Exactly solvable pieces for the spin-5/2 Heisenberg model on the stacked triangular lattice, J = (1, 1/2)

Spins 5/2 sit on the infinite stacked triangular lattice (identical layers directly above each other). Its 3D cell has one site (A), and A(1,0,0) is A shifted by (1,0,0) cells. Each cell's four bonds form two symmetry classes:
class 1, J₁ = 1: A–A(1,0,0), A–A(0,1,0), A–A(1,−1,0) (in a layer, making sheets)
class 2, J₂ = 1/2: A–A(0,0,1) (between layers, making chains)
H = Σ J Sᵢ·Sⱼ counts each bond once, with ħ = 1. Bound the ground-state energy per site, e.

Decimal bounds are rounded outwards (lower ones down, upper ones up). Gaps and percentages come from the printed numbers.

Let cₖ be the mean of ⟨S·S⟩ over class k. The classes have 3 and 1 bonds per site, so e = 3c₁ + (1/2)c₂. An operator inequality on a small piece, averaged over its symmetry copies, constrains c₁ and c₂ in any state. Minimizing e under such constraints gives a lower bound. A piece's sites are numbered as listed, and a sum of spins shares its letter with its quantum number.

Single bonds allow −35/4 ≤ c₁, c₂ ≤ 25/4, so e ≥ −245/8, with the optimum c = (−35/4, −35/4).

Stars.
(a) On the six-arm star {A, A(1,0,0), A(−1,0,0), A(0,1,0), A(0,−1,0), A(1,−1,0), A(−1,1,0)}, K = S₂+…+S₇ and T = S₁+K give S₁·K = (1/2)T(T+1) − (1/2)K(K+1) − 35/8, with minimum −40 at (K, T) = (15, 25/2) (next −75/2 at (14, 23/2), then −35 at (13, 21/2)). Its six bonds of class 1 give 6c₁ ≥ −40, which the last optimum's −105/2 violates.
(b) On the eight-arm star {A, A(1,0,0), A(−1,0,0), A(0,1,0), A(0,−1,0), A(0,0,1), A(0,0,−1), A(1,−1,0), A(−1,1,0)}, K = S₂+…+S₉ and T = S₁+K give S₁·K = (1/2)T(T+1) − (1/2)K(K+1) − 35/8, with minimum −105/2 at (K, T) = (20, 35/2) (next −50 at (19, 33/2), then −95/2 at (18, 31/2)). Its bonds 1–2, 1–3, 1–4, 1–5, 1–8, 1–9 (class 1) and 1–6, 1–7 (class 2) give 6c₁ + 2c₂ ≥ −105/2, which the last optimum's −70 violates.
By (a) and (b), e = (1/4)(6c₁) + (1/4)(6c₁ + 2c₂) ≥ −10 − 105/8 = −185/8, now at c = (−20/3, −25/4).

Simplices.
(c) On the triangle {A, A(1,0,0), A(0,1,0)}, T = S₁+S₂+S₃ gives S₁·S₂ + S₁·S₃ + S₂·S₃ = (1/2)T(T+1) − 105/8, with minimum −51/4 at T = 1/2 (next −45/4 at 3/2, then −35/4 at 5/2). Its three bonds of class 1 give 3c₁ ≥ −51/4, which the last optimum's −20 violates.
The new optimum also rests on a piece of an earlier kind.
(d) On the two-arm star {A, A(0,0,1), A(0,0,−1)}, K = S₂+S₃ and T = S₁+K give S₁·K = (1/2)T(T+1) − (1/2)K(K+1) − 35/8, with minimum −15 at (K, T) = (5, 5/2) (next −25/2 at (4, 3/2), then −23/2 at (5, 7/2)). Its two bonds of class 2 give 2c₂ ≥ −15, which the last optimum's −25/2 satisfies.
By (d) and (c), e = (1/4)(2c₂) + (3c₁) ≥ −15/4 − 51/4 = −33/2, now at c = (−17/4, −15/2).

Complete multipartite pieces gain nothing, as c = (−17/4, −15/2) still satisfies both inequalities kept for these pieces: 4c₁ ≥ −30, from equal weights on the square {A, A(1,0,0), A(0,1,0), A(1,−1,0)} (opposite corners first); and 2c₁ + 2c₂ ≥ −30, from equal weights on the square {A, A(1,0,1), A(1,0,0), A(0,0,1)} (opposite corners first).

Pieces with weighted inner bonds.
(e) On the three-triangle windmill {A, A(1,0,0), A(0,1,0), A(−1,0,0), A(−1,1,0), A(0,−1,0), A(1,−1,0)}, K = S₂+S₃, L = S₄+S₅, M = S₆+S₇, N = K+L+M and T = S₁+N give 6S₁·N + 5S₆·S₇ + 5S₄·S₅ + 5S₂·S₃ = 3T(T+1) − 3N(N+1) + (5/2)M(M+1) + (5/2)L(L+1) + (5/2)K(K+1) − 315/2, with minimum −765/4 at (K, L, M, N, T) = (2, 2, 2, 6, 7/2), (2, 2, 3, 7, 9/2), (2, 3, 3, 8, 11/2) and (3, 3, 3, 9, 13/2) (next −745/4), up to swapping like groups of sites. Its nine bonds of class 1, counted with their weights, give 51c₁ ≥ −765/4, which the last optimum's −867/4 violates.
(f) On the 9-site piece {A, A(0,0,1), A(0,0,−1), A(1,0,0), A(0,1,0), A(−1,0,0), A(−1,1,0), A(0,−1,0), A(1,−1,0)}, K = S₄+S₅, L = S₆+S₇, M = S₈+S₉, N = S₂+S₃+K+L+M and T = S₁+N give 6S₁·N + 5S₈·S₉ + 5S₆·S₇ + 5S₄·S₅ = 3T(T+1) − 3N(N+1) + (5/2)M(M+1) + (5/2)L(L+1) + (5/2)K(K+1) − 315/2, with minimum −1065/4 at (K, L, M, N, T) = (2, 2, 2, 11, 17/2), (2, 2, 3, 12, 19/2), (2, 3, 3, 13, 21/2) and (3, 3, 3, 14, 23/2) (next −1045/4), up to swapping like groups of sites. Its nine class-1 and two class-2 bonds, counted with their weights, give 51c₁ + 12c₂ ≥ −1065/4, which the last optimum's −1227/4 violates.
By (e) and (f), e = (7/408)(51c₁) + (1/24)(51c₁ + 12c₂) ≥ −105/32 − 355/32 = −115/8, now at c = (−15/4, −25/4).

Trial states give upper bounds.
Point the spins in a plane, and turn them by 120°, 240° and 180° per cell along the three axes. Then c₁ = (25/4)cos 120° and c₂ = (25/4)cos 180°, so e ≤ −25/2 = −12.5.
Put A up, reversing with each step along the second or third axis. Then 2 of 3 and 1 of 1 bonds are antiparallel, so c = (−25/12, −25/4) and e ≤ −75/8 = −9.375.
On each antiparallel bond, with i up and j down, now apply exp(−2iθ SˣᵢSʸⱼ), and write s = sin θ, u = cos θ. These gates commute, and a partner of spin S shortens a site's mean spin by u^(2S). Summing 2S over a site's partners gives m = 30. With g = uᵐ⁻¹, a gated bond's ⟨S·S⟩ is multiplied by gᵢgⱼ + s(gᵢ + gⱼ), and any other's by u^(2S) for each partner that its ends don't share:
  c₁ = (25/12)u⁴⁰ − (25/6)u⁵⁸ − (25/3)su²⁹
  c₂ = −(25/4)u⁵⁸ − (25/2)su²⁹
At s = 0.05, c ≈ (−2.29513, −6.41511) and e ≤ −10.0929.

Each row keeps the pieces above it, except in the last column. Gaps run from the exact fractions above to the −25/2 of the coplanar state, relative to its magnitude.
pieces added | inequalities kept for these pieces (the strongest for each left side) | e ≥ | gap | e ≥ from these and single bonds
single bonds | 4 | −30.6250 | 145% | −30.6250
stars | 6 | −23.1250 | 85% | −23.1250
simplices | 1 | −16.5000 | 32% | −17.1250
complete multipartite pieces | 2 | −16.5000 | 32% | −26.2500
pieces with weighted inner bonds | 49 | −14.3750 | 15% | −14.3750
The last column also rests on:
  for simplices, e = (1/2)c₂ + (3c₁) ≥ −35/8 − 51/4 = −137/8
  for complete multipartite pieces, e = (5/8)(4c₁) + (1/4)(2c₁ + 2c₂) ≥ −75/4 − 15/2 = −105/4
Of the inequalities kept in all rows together, 50 aren't printed above, as no bound in the table needs them.

So −14.3750 ≤ e ≤ −12.5000. The coplanar state, with c = (−25/8, −25/4), leaves slack 255/8 in (e) and 255/8 in (f). Multiplied by 7/408 and 1/24, that is 29% and 71% of the gap of 15/8. With e ≤ −25/2, single bonds and the lettered inequalities force −3.750 ≤ c₁ ≤ −2.916; −7.500 ≤ c₂ ≤ −2.500.

Varying J₂ alone needs no new inequality. The bound is then a broken line:
J₂ | optimal c | e ≥
0 to 12/17 | (−15/4, −25/4) | −45/4 − (25/4)J₂
12/17 to 2 | (−235/68, −15/2) | −705/68 − (15/2)J₂